A one-dimensional cluster A₂B₂C with contact forces

The real line holds two bosons A of mass 1, two bosons B of mass 1 and one particle C of mass 5. H = Σpᵢ²/2mᵢ + Σgᵢⱼδ(xᵢ − xⱼ) over ten pairs (ħ = 1), where g(AA) = −2, g(AB) = −1, g(AC) = 2, g(BB) = −3 and g(BC) = −1. Is A₂B₂C stable, and where is the bottom E of its spectrum?

Decimal bounds are rounded outwards (lower ones down, upper ones up). Percentages come from the printed bounds.

A pair of reduced mass μ has the cusp exp(−κ|x|), with κ = −μg: κ(AA) = 2 × 1/2 = 1, κ(AB) = 1 × 1/2 = 1/2, κ(AC) = −2 × 5/6 = −5/3, κ(BB) = 3 × 1/2 = 3/2 and κ(BC) = 1 × 5/6 = 5/6. So A₂ is bound at −½ × 1 × 2 = −1, AB is bound at −½ × 1/2 × 1 = −1/4, B₂ is bound at −½ × 3/2 × 3 = −9/4 and BC is bound at −½ × 5/6 × 1 = −5/12.

Hall–Post: the internal kinetic energy is the sum of the pairs' relative ones with weights (mᵢ + mⱼ)/9, and each weight divides that pair's energy. Dropping the AC repulsion leaves E ≥ −1/(2/9) − 4 × (1/4)/(2/9) − (9/4)/(2/9) − 2 × (5/12)/(2/3) = −163/8 = −20.3750.

Barta: E is at least the least Hψ/ψ of any positive ψ. The product ψ of the ten cusps cancels every δ, and decays in each gap at the rate a = Σκ of the pairs spanning it. With vᵢ = −∂ᵢ ln ψ/mᵢ, the 16 orderings up to reflection have
ordering | a | v | Hψ/ψ = −Σ½mv²
AABBC | 1/3, −4/3, 0, −5/3 | −1/3, 5/3, −4/3, 5/3, −1/3 | −4
AABCB | 1/3, −4/3, 0, 10/3 | −1/3, 5/3, −4/3, −2/3, 10/3 | −9
AACBB | 1/3, −4/3, 11/3, 10/3 | −1/3, 5/3, −1, 1/3, 10/3 | −86/9
ABABC | 1/3, 8/3, 0, −5/3 | −1/3, −7/3, 8/3, 5/3, −1/3 | −8
ABACB | 1/3, 8/3, 0, 10/3 | −1/3, −7/3, 8/3, −2/3, 10/3 | −13
ABBAC | 1/3, 8/3, 2, −5/3 | −1/3, −7/3, 2/3, 11/3, −1/3 | −10
ABBCA | 1/3, 8/3, 2, 1/3 | −1/3, −7/3, 2/3, 1/3, 1/3 | −10/3
ABCAB | 1/3, 8/3, 8/3, 10/3 | −1/3, −7/3, 0, −2/3, 10/3 | −77/9
ABCBA | 1/3, 8/3, 8/3, 1/3 | −1/3, −7/3, 0, 7/3, 1/3 | −50/9
ACABB | 1/3, 2, 11/3, 10/3 | −1/3, −1/3, −5/3, 1/3, 10/3 | −22/3
ACBAB | 1/3, 2, 8/3, 10/3 | −1/3, −1/3, −2/3, −2/3, 10/3 | −19/3
BAABC | 10/3, 8/3, 0, −5/3 | −10/3, 2/3, 8/3, 5/3, −1/3 | −11
BAACB | 10/3, 8/3, 0, 10/3 | −10/3, 2/3, 8/3, −2/3, 10/3 | −16
BABAC | 10/3, 8/3, 2, −5/3 | −10/3, 2/3, 2/3, 11/3, −1/3 | −13
BACAB | 10/3, 8/3, 8/3, 10/3 | −10/3, 2/3, 0, −2/3, 10/3 | −104/9
BBAAC | 10/3, 11/3, 2, −5/3 | −10/3, −1/3, 5/3, 11/3, −1/3 | −14
The least value, in BAACB, proves E ≥ −16. The rate between C and A₂B₂ is −5/3, so ψ is not normalizable and is no trial state.

The v need not be a gradient. Squaring ∂ᵢ + mᵢvᵢ proves E ≥ −max Σ½mv² whenever the separation speeds of two neighbours, before and after their exchange, add up to at least −2g: 4 for AA, 2 for AB, −4 for AC, 6 for BB and 2 for BC. The optimum rounds to this, with v reversed and negated in mirror images.
ordering | v | Σ½mv²
AABBC | −2.68, −0.68, −1.38, 1.62, 0.62 | 7.0478
AABCB | −1.92, 0.08, −1.19, 0, 3 | 7.05445
AACBB | −1, 1, −0.66, 0.15, 3.15 | 7.0615
ABABC | −2.43, −2.17, 0.53, 1.34, 0.54 | 7.07415
ABACB | −1.23, −1.03, 2.24, −0.47, 2.33 | 7.0624
ABBAC | −1.89, −1.76, 1.24, 2.43, 0 | 7.0561
ABBCA | −1.9, −2.49, 0.61, 0.69, 0.3 | 6.32635
ABCAB | −1.5, −1.68, 0.27, −0.61, 2.44 | 5.8813
ABCBA | −1.29, −2.04, 0, 2.04, 1.29 | 5.8257
ACABB | −0.23, −0.14, −1.8, −0.24, 2.93 | 6.0167
ACBAB | −0.35, −0.57, −0.3, 0.34, 3.15 | 5.93755
BAABC | −3.03, −1.29, 0.71, 1.32, 0.45 | 7.052
BAACB | −1.87, −0.07, 1.93, −0.48, 2.39 | 7.0454
BABAC | −2.62, −0.75, 0.99, 2.38, 0 | 7.0357
BACAB | −1.8, 0.84, 0, −0.84, 1.8 | 3.9456
BBAAC | −2.88, 0.12, 0.38, 2.38, 0 | 7.0588
In ABBAC, for instance, AB has 0.13 + 1.87 = 2 with BABAC, BB has 2 × 3 = 6, BA has 1.19 + 0.81 = 2 with ABABC and AC has −2.43 − 0.39 = −2.82 with ABBCA. Hence E ≥ −7.07415.

For an upper bound, let the rate in a gap depend freely on the two groups that it separates: a = 2 for A–AB₂C, 2.5 for B–A₂BC, 0.01 for C–A₂B₂, 2.2 for A₂–B₂C, 3.4 for AB–ABC, 2.1 for AC–AB₂, 2.2 for B₂–A₂C and 2.5 for BC–A₂B.
ordering | probability, rounded to sum to 1 | v | Σ½mv² | contacts Σga
AABBC | 0.2206 | −2, −0.2, −0.3, 2.49, 0.002 | 5.165 | −4 − 2.2 − 7.5 − 0.01 = −13.71
AABCB | 0.0009 | −2, −0.2, −0.3, 0, 2.5 | 5.190 | −4 − 2.2 − 2.5 − 2.5 = −11.2
AACBB | 0.0010 | −2, −0.2, 0, −0.3, 2.5 | 5.190 | −4 + 4.4 − 2.2 − 7.5 = −9.3
ABABC | 0.1428 | −2, −1.4, 0.9, 2.49, 0.002 | 6.485 | −2 − 3.4 − 2.5 − 0.01 = −7.91
ABACB | 0.0006 | −2, −1.4, 0.9, 0, 2.5 | 6.510 | −2 − 3.4 + 5 − 2.5 = −2.9
ABBAC | 0.1699 | −2, −1.4, 1.3, 2.09, 0.002 | 6.009 | −2 − 10.2 − 2.1 + 0.02 = −14.28
ABBCA | 0.0008 | −2, −1.4, 1.3, 0.02, 2 | 5.826 | −2 − 10.2 − 2.1 + 4 = −10.3
ABCAB | 0.0004 | −2, −1.4, 0, 0.9, 2.5 | 6.510 | −2 − 3.4 + 6.8 − 2.5 = −1.1
ABCBA | 0.0003 | −2, −1.4, 0, 1.4, 2 | 5.960 | −2 − 3.4 − 3.4 − 2 = −10.8
ACABB | 0.0010 | −2, −0.02, −0.1, −0.3, 2.5 | 5.176 | 4 + 4.2 − 2.2 − 7.5 = −1.5
ACBAB | 0.0007 | −2, −0.02, −1.3, 0.9, 2.5 | 6.376 | 4 − 2.1 − 3.4 − 2.5 = −4
BAABC | 0.1142 | −2.5, −0.9, 0.9, 2.49, 0.002 | 7.035 | −2.5 − 6.8 − 2.5 − 0.01 = −11.81
BAACB | 0.0005 | −2.5, −0.9, 0.9, 0, 2.5 | 7.060 | −2.5 − 6.8 + 5 − 2.5 = −6.8
BABAC | 0.1360 | −2.5, −0.9, 1.3, 2.09, 0.002 | 6.559 | −2.5 − 3.4 − 2.1 + 0.02 = −7.98
BACAB | 0.0002 | −2.5, −0.9, 0, 0.9, 2.5 | 7.060 | −2.5 + 6.8 + 6.8 − 2.5 = 8.6
BBAAC | 0.2101 | −2.5, 0.3, 0.1, 2.09, 0.002 | 5.359 | −7.5 − 2.2 − 4.2 + 0.02 = −13.88
The unrounded entries give E ≤ −6.0253, and sums of 3, 8 and 24 such functions, with identical particles told apart and then symmetrized, give −6.0319, −6.0562 and −6.0595 (2.4 s).

Against E ≤ −6.0595, relative gaps are 236% for Hall–Post, 164% for Barta and 16% for the unrounded v, whose bound is −7.0550 (40 ms). Dropping the AC repulsion lowers that to −8.070.

The same bound on the fragments gives thresholds of at least −6.0760 for C + A₂B₂, at least −4.9075 for A₂ + B₂C, at least −4.5040 for A + AB₂C, at least −3.2501 for B₂ + A₂C, at least −3.2198 for AC + AB₂, at least −2.2999 for BC + A₂B, at least −2.2708 for B + A₂BC and at least −0.9075 for AB + ABC. The upper bound is not below the value for C + A₂B₂, so stability is left open.